A sum of squares for the Hubbard model on a triangle with a tail

The operator cᵢσ removes an electron of spin σ, with nᵢσ = c†ᵢσcᵢσ and nᵢ = nᵢ↑ + nᵢ↓. Summing over both spins, over all sites and over the bonds 1–2, 1–3, 2–3, 3–4, H = −Σ t(c†ᵢσcⱼσ + h.c.) + Σ U nᵢ↑nᵢ↓. There are N particles. Enclose the lowest eigenvalue E₀ for
  (a) t = 3; U = 1; N = 3
  (b) t = 1; U = 1; N = 2

Bounds are rounded outwards (lower ones down, upper ones up). Unless stated otherwise, percentages come from the rounded numbers as printed.

(a) The aim is to write the energy as a constant plus squares A†A, whose means cannot be negative. H is unchanged by complex conjugation, ↑ ↔ ↓ and the site permutation (1 2). Average the ground state over the group that these generate, and write ≃ between operators that then have equal means. Then H ≃ −12c†₁↑c₂↑ − 24c†₁↑c₃↑ − 12c†₃↑c₄↑ + 2n₁↑n₁↓ + n₃↑n₃↓ + n₄↑n₄↓. Take
  A₁ = 4c₁↑ − 4c₃↑ + 3c₄↑
    A₁†A₁ = 16n₁↑ + 16n₃↑ + 9n₄↑ − (16c†₁↑c₃↑ − 12c†₁↑c₄↑ + 12c†₃↑c₄↑ + h.c.) ≃ 16n₁↑ + 16n₃↑ + 9n₄↑ − 32c†₁↑c₃↑ + 24c†₁↑c₄↑ − 24c†₃↑c₄↑
  A₂ = 5c†₁↑ + 5c†₂↑ + 5c†₃↑ + 3c†₄↑
    A₂†A₂ = 84 − 25n₁↑ − 25n₂↑ − 25n₃↑ − 9n₄↑ − (25c†₁↑c₂↑ + 25c†₁↑c₃↑ + 15c†₁↑c₄↑ + 25c†₂↑c₃↑ + 15c†₂↑c₄↑ + 15c†₃↑c₄↑ + h.c.) ≃ 84 − 50n₁↑ − 25n₃↑ − 9n₄↑ − 50c†₁↑c₂↑ − 100c†₁↑c₃↑ − 60c†₁↑c₄↑ − 30c†₃↑c₄↑
  A₃ = n₁↑ − c†₁↑c₂↑ (a G condition, as squares of one-body operators are called)
    A₃†A₃ = n₁↑ + n₂↑ − n₁↑n₂↑ − (c†₁↑c₂↑ + h.c.) ≃ 2n₁↑ − 2c†₁↑c₂↑ − n₁↑n₂↑
  (Σn − 3) ≃ −3 + 4n₁↑ + 2n₃↑ + 2n₄↑, whose mean is 0
Let W = 5A₁†A₁ + 2A₂†A₂ + 40A₃†A₃ − 15(Σn − 3), and compare it with the energy term by term:
operator | coefficient in W | in 15H
c†₁↑c₂↑ | 2·(−50) + 40·(−2) = −180 | −180
c†₁↑c₃↑ | 5·(−32) + 2·(−100) = −360 | −360
c†₃↑c₄↑ | 5·(−24) + 2·(−30) = −180 | −180
n₁↑n₁↓ | 0 | 30
n₃↑n₃↓ | 0 | 15
n₄↑n₄↓ | 0 | 15
n₁↑ | 5·16 + 2·(−50) + 40·2 − 15·4 = 0 | 0
c†₁↑c₄↑ | 5·24 + 2·(−60) = 0 | 0
n₃↑ | 5·16 + 2·(−25) − 15·2 = 0 | 0
n₄↑ | 5·9 + 2·(−9) − 15·2 = −3 | 0
n₁↑n₂↑ | 40·(−1) = −40 | 0
1 | 2·84 − 15·(−3) = 213 | 0
So 15H ≃ W − 213 + 3n₄↑ + 30n₁↑n₁↓ + 40n₁↑n₂↑ + 15n₃↑n₃↓ + 15n₄↑n₄↓. As ⟨W⟩ ≥ 0 and products of n's have means in [0, 1] and the other terms in [−½, ½], E₀ ≥ −71/5 = −14.2.

For an upper bound, take the state (unnormalized; a ket lists its sites' occupations 0, ↑, ↓ or 2, and its own creation operators stand in the order of those sites, ↑ before ↓):
  3|200↑⟩ + 3|↑↓0↑⟩ − 2|↑020⟩ + 4|↑0↓↑⟩ − 3|↓↑0↑⟩ − 3|↓0↑↑⟩ + 3|020↑⟩ − 2|0↑20⟩ + 4|0↑↓↑⟩ − 3|0↓↑↑⟩ + 3|002↑⟩ on sites 1, 2, 3 and 4, with ⟨c†₁↑c₂↑⟩ = 38/103, ⟨c†₁↓c₂↓⟩ = 27/103, ⟨c†₁↑c₃↑⟩ = ⟨c†₂↑c₃↑⟩ = 30/103, ⟨c†₁↓c₃↓⟩ = ⟨c†₂↓c₃↓⟩ = 33/103, ⟨c†₃↑c₄↑⟩ = 16/103, ⟨c†₃↓c₄↓⟩ = ⟨n₄↑n₄↓⟩ = 0, ⟨n₁↑n₁↓⟩ = ⟨n₂↑n₂↓⟩ = 9/103, ⟨n₃↑n₃↓⟩ = 17/103
This gives −6·(38/103) − 6·(27/103) − 12·(30/103) − 12·(33/103) − 6·(16/103) = −1242/103 from the hopping and 2·(9/103) + 17/103 = 35/103 from the interaction. So ⟨H⟩ = −1207/103 ≤ −11.7184.

Hence −14.2 ≤ E₀ ≤ −11.7184, a gap of 21% of the energy that the trial state gains by hopping (12.058). Numerically (uncertified) E₀ ≈ −13.5235, so the upper bound has 73% of the slack. Of the unrounded lower bound's slack in the ground state, in shares rounded to add up, the squares in turn hold 13%, 13%, under 1%, and the leftover terms 74%.

(b) Average as before. Then H ≃ −4c†₁↑c₂↑ − 8c†₁↑c₃↑ − 4c†₃↑c₄↑ + 2n₁↑n₁↓ + n₃↑n₃↓ + n₄↑n₄↓. Take
  A₁ = 9n₁↑ − 10c†₁↑c₃↑ + 6n₁↑n₁↓
    A₁†A₁ = 81n₁↑ + 100n₃↑ + 144n₁↑n₁↓ − 100n₁↑n₃↑ − (90c†₁↑c₃↑ + 60n₁↓c†₁↑c₃↑ + h.c.) ≃ 81n₁↑ + 100n₃↑ − 180c†₁↑c₃↑ + 144n₁↑n₁↓ − 100n₁↑n₃↑ − 120n₁↑c†₁↓c₃↓
  A₂ = 2n₂↑ − 9n₃↓ + 10c†₃↓c₂↓ (a G condition)
    A₂†A₂ = 4n₂↑ + 100n₂↓ + 81n₃↓ − 36n₂↑n₃↓ − 100n₂↓n₃↓ − (90c†₂↓c₃↓ − 20n₂↑c†₂↓c₃↓ + h.c.) ≃ 104n₁↑ + 81n₃↑ − 180c†₁↑c₃↑ − 100n₁↑n₃↑ − 36n₁↑n₃↓ + 40n₁↑c†₁↓c₃↓
  A₃ = 5 − 5n₁↓ − 4n₂↓ − 2n₃↑ − 7n₃↓ + 5n₄↓ + 5c†₃↓c₄↓ − 5c†₄↓c₃↓ (a G condition)
    A₃†A₃ = 25 − 25n₁↓ − 24n₂↓ − 16n₃↑ + 4n₃↓ + 100n₄↓ + 40n₁↓n₂↓ + 20n₁↓n₃↑ + 70n₁↓n₃↓ − 50n₁↓n₄↓ + 16n₂↓n₃↑ + 56n₂↓n₃↓ − 40n₂↓n₄↓ + 28n₃↑n₃↓ − 20n₃↑n₄↓ − 120n₃↓n₄↓ − (60c†₃↓c₄↓ + h.c.) ≃ 25 − 49n₁↑ − 12n₃↑ + 100n₄↑ − 120c†₃↑c₄↑ + 40n₁↑n₂↑ + 126n₁↑n₃↑ + 36n₁↑n₃↓ − 90n₁↑n₄↑ + 28n₃↑n₃↓ − 120n₃↑n₄↑ − 20n₃↑n₄↓
  A₄ = n₁↓ − c†₁↓c₂↓ (a G condition)
    A₄†A₄ = n₁↓ + n₂↓ − n₁↓n₂↓ − (c†₁↓c₂↓ + h.c.) ≃ 2n₁↑ − 2c†₁↑c₂↑ − n₁↑n₂↑
  A₅ = c†₂↑c₂↓ (a G condition)
    A₅†A₅ = n₂↓ − n₂↑n₂↓ ≃ n₁↑ − n₁↑n₁↓
  (Σn − 2) ≃ −2 + 4n₁↑ + 2n₃↑ + 2n₄↑, whose mean is 0
Let W = A₁†A₁ + 3A₂†A₂ + 3A₃†A₃ + 180A₄†A₄ + 6A₅†A₅ − 153(Σn − 2):
operator | in W | in 90H
c†₁↑c₂↑ | 180·(−2) = −360 | −360
c†₁↑c₃↑ | −180 + 3·(−180) = −720 | −720
c†₃↑c₄↑ | 3·(−120) = −360 | −360
n₁↑n₁↓ | 144 + 6·(−1) = 138 | 180
n₃↑n₃↓ | 3·28 = 84 | 90
n₄↑n₄↓ | 0 | 90
n₁↑ | 81 + 3·104 + 3·(−49) + 180·2 + 6 − 153·4 = 0 | 0
n₃↑ | 100 + 3·81 + 3·(−12) − 153·2 = 1 | 0
n₁↑n₃↑ | −100 + 3·(−100) + 3·126 = −22 | 0
n₁↑c†₁↓c₃↓ | −120 + 3·40 = 0 | 0
n₁↑n₃↓ | 3·(−36) + 3·36 = 0 | 0
n₄↑ | 3·100 − 153·2 = −6 | 0
n₁↑n₂↑ | 3·40 + 180·(−1) = −60 | 0
n₁↑n₄↑ | 3·(−90) = −270 | 0
n₃↑n₄↓ | 3·(−20) = −60 | 0
n₃↑n₄↑ | 3·(−120) = −360 | 0
1 | 3·25 − 153·(−2) = 381 | 0
So 90H ≃ W − 381 − n₃↑ + 6n₄↑ + 42n₁↑n₁↓ + 60n₁↑n₂↑ + 22n₁↑n₃↑ + 270n₁↑n₄↑ + 6n₃↑n₃↓ + 360n₃↑n₄↑ + 60n₃↑n₄↓ + 90n₄↑n₄↓. Thus E₀ ≥ (−381 − 1)/90 = −191/45 ≥ −4.2445.

For an upper bound, fill the orbital (2, 2, 2, 1) with both spins. Then γᵢⱼ = ⟨c†ᵢcⱼ⟩ for one spin is the sum of vᵢvⱼ/|v|² over the orbitals v, so γ₁₁ = γ₂₂ = γ₃₃ = γ₁₂ = γ₁₃ = γ₂₃ = 4/13, γ₄₄ = 1/13, γ₃₄ = 2/13. By Wick's theorem, ⟨nᵢnⱼ⟩ = γᵢᵢγⱼⱼ − γᵢⱼ², without the last term for opposite spins, so ⟨n₁↑n₁↓⟩ = ⟨n₂↑n₂↓⟩ = ⟨n₃↑n₃↓⟩ = 16/169, ⟨n₄↑n₄↓⟩ = 1/169. This gives −12·(4/13) − 4·(2/13) = −56/13 from the hopping and 3·(16/169) + 1/169 = 49/169 from the interaction. So ⟨H⟩ = −679/169 ≤ −4.0177.

Hence −4.2445 ≤ E₀ ≤ −4.0177, a gap of 5.3% of the energy that the trial state gains by hopping (4.308). Numerically E₀ ≈ −4.0783, so the lower bound has 73% of the slack. The squares hold 6%, 16%, 21%, 4%, 8%, and the leftover terms 45%.